The spin of four strongly repelling electrons on a seven-site cluster with 10 bonds

The seven sites have one orbital each, and the 10 bonds are 1–2–3–4–5, 1–4, 1–5, 1–6, 2–6, 2–7 and 4–6. The Hamiltonian is H = −t Σ hᵢⱼ + U Σ nᵢ↑nᵢ↓, where hᵢⱼ = Σσ (c†ᵢσ cⱼσ + h.c.) hops along a bond. Here t = −1, so energies are in units of |t|.

This finite Hubbard model holds four electrons, and E(S) is its lowest energy with total spin S. Which spin does the ground state have at large U, and from which U on can that be proved?

Each U that suffices for the proof is rounded up, as are bounds marked ≤. Ratios come from the printed numbers.

The one-electron levels are −2.32685, −1.53791, −0.75826, 0, 0.31550, 1.08870 and 3.21882. The fully polarized state fills the lowest four, for an energy of −4.6230 at any U. Let T be the hopping, P project on states with no doubly occupied site, and Q = 1 − P. At U = ∞ only PTP is left.

S | multiplets in P | in Q | lowest of T | lowest of PTP
0 | 70 | 126 | −7.7295 | −4.85501
1 | 105 | 105 | −6.9499 | −4.83990
2 | 35 | 0 | −4.6230 | −4.62302

The singlet wins at U = ∞, and since that state feels no repulsion, its energy E* ≈ −4.85501 is an upper bound at every U. For another spin, let γ be the height of PTP above E*, and κ the depth of T below E*, so that Q(H − E*)Q ≥ U − κ. With B = QTP, the Schur complement shows that this spin lies above E* once U > κ + ‖B(PTP − E*)⁻¹B†‖, and more crudely once U > κ + ‖B‖²/γ. For S = 1 the crude value is about 2.0949 + 15.21/0.01511. Keeping all of QHQ gives the exact U at which the spin passes E*. Each value is rounded up and verified (0.03 s in all), and covers every larger U. S = 2 has no states in Q, and stays above E*.

S | κ | γ | ‖B‖² | U that suffices: crude | with the resolvent | with all of QHQ
1 | 2.0949 | 0.01511 | 15.21 | 1009 | 386 | 382

So the ground state is a singlet for every U ≥ 382. The crude test asks for 2.6 times that, and the resolvent for 1.01 times. The singlet's own energy is lower at finite U, and an upper bound found at one U holds for all smaller U. Using it in place of E* extends the proof a step at a time.

from U | E(0) ≤ | first other spin to reach it | proved down to U
382 | −4.8740 | 1 | 169
169 | −4.8980 | 1 | 98.9
98.9 | −4.9283 | 1 | 64.8
64.8 | −4.9664 | 1 | 45
45 | −5.0145 | 1 | 32.4
32.4 | −5.0748 | 1 | 23.8
23.8 | −5.1511 | 1 | 17.6
17.6 | −5.2493 | 1 | 13

Together these prove S = 0 for all U ≥ 13, where we stop. Uncertified values of E(S) − E*, for the spins that depend on U, are:

U | S = 0 | S = 1
10 | −0.659 | −0.499
20 | −0.350 | −0.261
50 | −0.144 | −0.099
100 | −0.072 | −0.042
200 | −0.036 | −0.014
500 | −0.015 | 0.004
1000 | −0.007 | 0.009

Other electron numbers N < 7 go the same way. Near ties at U = ∞ are left undecided.

N | E* | other S | κ | γ | ‖B‖² | U with the resolvent | with all of QHQ
2 | −3.8648 (S = 1) | 0 | 0.7889 | 0.1860 | 13.55 | 20 | 15.3
3 | −4.8596 (S = 1/2) | 3/2 | −0.2366 | 0.2366 | 0.00 | 0 | 0
5 | −4.5883 (S = 3/2) | 1/2 | 3.8995 | 0.0194 | 20.84 | 324 | 318
5 | the same | 5/2 | −0.2808 | 0.2808 | 0.00 | 0 | 0
6 | −3.219 (S = 2 or 3, within 0.01) | – | – | – | – | – | –